Freezing one spin at a time: a lower bound for a 16-site piece of the square lattice in the Hubbard model

The sites, with one orbital each, lie on a square grid:

 1   2   3       4   5
 6       7   8   9  10
11  12  13  14
    15  16

The 19 nearest-neighbour bonds are 1–2–3, 4–5, 7–8–9–10, 11–12–13–14, 15–16, 1–6, 3–7, 4–9, 5–10, 6–11, 7–13, 8–14, 12–15 and 13–16. The Hamiltonian is H = −t Σ hᵢⱼ + Σ εᵢnᵢ + U Σ nᵢ↑nᵢ↓, where hᵢⱼ = Σσ (c†ᵢσ cⱼσ + h.c.) hops along a bond. Here t = 1 and U = 8, so energies are in units of t. The site energy εᵢ is −1 on site 3, and 0 elsewhere.

We bound E₀, the lowest energy of this finite lattice model with 14 electrons, from below using only 16×16 matrices.

Bounds are rounded outwards (lower ones down, upper ones up), unless marked “about”. Gaps and percentages come from the printed numbers.

The one-electron levels are −2.7107, −2.1512, −2.0161, −1.7006, −1.1761, −0.6558, −0.3669, 0 (twice), 0.3469, 0.4273, 0.9404, 1.5778, 1.7062, 2.1511 and 2.6277, so 14 free electrons close a shell below a gap of 0.3669. Minimizing the one-body part and the interaction separately gives about −21.55. From above, the best determinant found, which breaks spin symmetry with |n↑ − n↓| up to 0.94, gives −7.678 and a matrix-product state of bond dimension 200 gives E₀ ≤ −9.885, a correlation energy of 2.207.

Every multiplet has a state with seven electrons of each spin. Write H = H↑ + H↓, where H↑ has the up spins' one-body terms and half of the interaction. The down electrons don't move in H↑ (a Falicov–Kimball model), so its minimum is found by freezing them on seven sites, raising those by 4, and filling the lowest seven levels. H↓ has the same minimum. There are 11,440 patterns, in 8,437 symmetry classes, and all were bounded in interval arithmetic in 0.6 s. These are the lowest eight and the highest two. A bond is cut if just one of its ends holds a frozen electron.

frozen on | equivalent patterns | bonds cut | moving electrons there | energy ≥
{2, 4, 5, 6, 7, 14, 16} | 2 | 13 | 0.41 | −6.3335
{1, 2, 4, 5, 7, 11, 14} | 2 | 11 | 0.37 | −6.3065
{2, 4, 5, 6, 7, 11, 14} | 2 | 11 | 0.37 | −6.3046
{2, 5, 6, 7, 14, 15, 16} | 1 | 13 | 0.39 | −6.2912
{2, 4, 5, 7, 12, 14, 16} | 2 | 14 | 0.44 | −6.2910
{2, 4, 7, 9, 10, 14, 16} | 1 | 12 | 0.43 | −6.2893
{2, 5, 7, 12, 14, 15, 16} | 1 | 12 | 0.39 | −6.2738
{2, 4, 7, 8, 10, 14, 16} | 1 | 12 | 0.42 | −6.2722
{2, 3, 7, 9, 11, 12, 13} | 1 | 9 | 0.43 | −4.1877
{2, 3, 7, 8, 9, 13, 14} | 1 | 5 | 0.36 | −4.1152

With {2, 4, 5, 6, 7, 14, 16} frozen, the filled levels are −2.013, −1.671, −1.389, −0.649, −0.397, −0.165 and −0.051, and the next is 1.092. Before rounding, the filled levels add up to the table's first energy, so E₀ ≥ 2×(−6.3335) = −12.6670. That closes 76% of the distance from −21.55 to the upper bound and leaves 126% of the correlation energy.

Nothing yet makes the frozen and the moving electrons share one density, as the two spins do at Sᶻ = 0 in any multiplet. Adding Σ wᵢ(nᵢ↑ − nᵢ↓) to H↑ and subtracting it from H↓ leaves H unchanged, and keeps the halves mirror images. A moving electron now pays wᵢ and a frozen one −wᵢ. The table gives mean densities per spin and site for the pattern above, each rounded on its own, and tuned values of w, with w₁ = 0.

equivalent sites | frozen | moving | trial state | w
1 | 0 | 0.91 | 0.43 | 0
2 | 1 | 0.07 | 0.44 | −0.05
3 | 0 | 0.94 | 0.48 | 0.36
4, 10 | 1/2 | 0.35 | 0.49 | −0.04
5 | 1 | 0.04 | 0.49 | −0.03
6 | 1 | 0.08 | 0.41 | 0
7 | 1 | 0.08 | 0.42 | −0.01
8 | 0 | 0.73 | 0.40 | 0.05
9 | 0 | 0.48 | 0.44 | 0.05
11 | 0 | 0.77 | 0.43 | 0
12 | 0 | 0.45 | 0.41 | 0.05
13 | 0 | 0.81 | 0.37 | 0.09
14 | 1 | 0.06 | 0.43 | −0.04
15 | 0 | 0.82 | 0.44 | −0.03
16 | 1 | 0.05 | 0.44 | −0.04

lowest patterns now | bonds cut | filled levels' sum ≥ | Σw over the pattern | energy ≥
{3, 8, 11, 12, 13, 14, 16} | 8 | −5.2662 | 0.47 | −5.7362
{1, 2, 5, 11, 12, 14, 16} | 11 | −5.8452 | −0.11 | −5.7352
{1, 3, 6, 8, 12, 14, 15} | 10 | −5.3445 | 0.39 | −5.7345
{3, 4, 9, 10, 11, 12, 16} | 10 | −5.3943 | 0.34 | −5.7343
{3, 4, 5, 9, 11, 12, 16} | 10 | −5.3841 | 0.35 | −5.7341
{1, 2, 4, 7, 9, 10, 14} | 10 | −5.8639 | −0.13 | −5.7339

So E₀ ≥ 2×(−5.7362) = −11.4724, and the gap shrinks by 43%, to 72% of the correlation energy. For other U and electron numbers N the same steps give:

U | N | a lowest pattern at w = 0 | bonds cut | E₀ ≥ | with tuned w | E₀ ≤ (determinant)
−4 | 14 | {1, 3, 5, 8, 11, 13, 15} | 17 | −40.839 | −40.261 | −37.645
0.5 | 14 | {2, 4, 6, 7, 10, 14, 16} | 15 | −20.436 | −20.055 | −19.934
2 | 14 | {2, 4, 7, 10, 12, 14, 16} | 16 | −17.746 | −16.815 | −15.355
4 | 14 | {2, 4, 7, 10, 12, 14, 16} | 16 | −15.270 | −14.149 | −11.050
16 | 14 | {1, 2, 6, 7, 8, 11, 14} | 6 | −11.154 | −9.897 | −6.321
8 | 8 | {1, 2, 6, 11} | 2 | −15.427 | −14.677 | −11.391
8 | 10 | {4, 5, 10, 15, 16} | 4 | −15.870 | −14.839 | −10.837
8 | 12 | {4, 5, 10, 14, 15, 16} | 6 | −15.142 | −13.698 | −9.508
8 | 16 | {2, 5, 6, 7, 9, 12, 14, 16} | 19 | −9.622 | −8.768 | −5.601
8 | 18 | {1, 5, 7, 8, 9, 12, 13, 14, 16} | 10 | 3.248 | 4.142 | 7.816
8 | 20 | {1, 2, 6, 7, 8, 9, 11, 12, 13, 16} | 8 | 16.685 | 17.766 | 21.977